An exciton in a polarizable monolayer

The Rytova–Keldysh attraction with screening length r₀ = 1 is v = ∫₀^∞ e^(−t) dt/√(r² + t²). In excitonic units the relative motion in the continuum plane has H = −½∇² + V, with V = −v. Enclose E, the second level with angular momentum m = 1.

Bounds are rounded outwards (lower ones down, upper ones up), and coefficients so as to lower each tangent and raise the parabola. Gaps and percentages come from the printed numbers.

On radial functions, with measure r dr, H = −½(d²/dr² + (1/r)d/dr) + 0.5/r² + V. Near 0, v ≈ ln(1.123/r) + r, and far out v ≈ 1/r − 1/r³. Since V ≥ −1/r, the Coulomb level with one node, n = 5/2, gives E ≥ −1²/(2·2.5²) = −2/25. V is convex in 1/r, so it lies above its tangent at r = 6.7, −0.0051 − 0.9472/r. Hence E ≥ −0.0051 − 0.9472²/(2·2.5²) ≥ −0.0769. V is concave in r², so it lies below the parabola −0.0931 + 0.0001208r² that touches at r = 16. Its frequency is ω = √0.0002416, so E ≤ −0.0931 + 4ω ≤ −0.0309.

Some values, each from the unrounded v:
r | r·v | V | tangent | parabola
0.3 | 0.470 | −1.57 | −3.16 | −0.0931
1 | 0.755 | −0.755 | −0.952 | −0.0930
3 | 0.930 | −0.310 | −0.321 | −0.0920
5 | 0.968 | −0.194 | −0.195 | −0.0901
8 | 0.986 | −0.123 | −0.124 | −0.0854
10 | 0.991 | −0.0991 | −0.0998 | −0.0810
20 | 0.998 | −0.0499 | −0.0525 | −0.0448
30 | 0.999 | −0.0333 | −0.0367 | 0.0156
50 | 1.00 | −0.0200 | −0.0240 | 0.209

Temple's E ≥ ⟨H⟩ − variance/(ρ − ⟨H⟩) needs a floor ρ under all but two levels of m = 1. The tangent at r = 12, with n = 7/2, gives −0.00104 − 0.981²/(2·3.5²) ≥ −0.04033. That is used as ρ.

Lehmann's and Ritz's bounds from r (1 + αr)exp(−αr), with a geometric sequence of α chosen afresh in each row. The moments (uncertified) are Ritz's, and the variance is that of the mixture with the highest Temple bound. Gaps are relative to the binding at the best upper bound.
functions | first α | ratio | ⟨r⟩ | ⟨v⟩ | variance | lower | upper | gap/binding | seconds, given the α
2 | 0.24 | 3 | 12.4 | 0.107 | 1.3e-4 | −0.0723 | −0.0672 | 0.073 | 0.01
3 | 0.33 | 2 | 10.1 | 0.134 | 5.3e-5 | −0.0711 | −0.0692 | 0.027 | 0.02
4 | 0.3 | 2 | 11.0 | 0.122 | 1.4e-5 | −0.06954 | −0.06910 | 0.0063 | 0.01
6 | 0.08 | 2 | 10.3 | 0.130 | 6.6e-6 | −0.06952 | −0.06936 | 0.0023 | 0.02
9 | 0.3 | 1.3 | 10.3 | 0.129 | 5.0e-7 | −0.069409 | −0.069391 | 2.6e-4 | 0.03
13 | 0.3 | 1.3 | 10.3 | 0.129 | 1.7e-8 | −0.06939182 | −0.06939140 | 6.1e-6 | 0.04
18 | 0.2 | 1.3 | 10.3 | 0.129 | 4.7e-10 | −0.069391473 | −0.069391458 | 2.2e-7 | 0.05

So −0.069391473 ≤ E ≤ −0.069391458. Half of the variance comes from r < 2.6 with two functions, and from r < 9.5 with 18. Relative to the binding energy, the earlier lower bounds fall short of the best upper one by 15% (Coulomb) and 11% (tangent). With reduced mass 0.2 and mean permittivity 4.5, the units are 1.19 nm and 269 meV, and the binding is about 18.7 meV.

Some low levels:
m, level | tangent | parabola | lower | upper
0, 1 | −0.715 | −0.333 | −0.549584 | −0.549534
1, 1 | −0.1865 | −0.1151 | −0.173005 | −0.172999
0, 2 | −0.1865 | −0.0542 | −0.133262 | −0.133241
2, 1 | −0.0769 | −0.0542 | −0.075194 | −0.075193
1, 2 | −0.0769 | −0.0309 | −0.069392 | −0.069391
0, 3 | −0.0769 | −0.01993 | −0.058449 | −0.058349
So 2p lies at least 0.0397 below 2s, with which 1/r makes it degenerate. The first two s levels' upper bounds give binding energies in the ratio 4.1, against 9 for 1/r.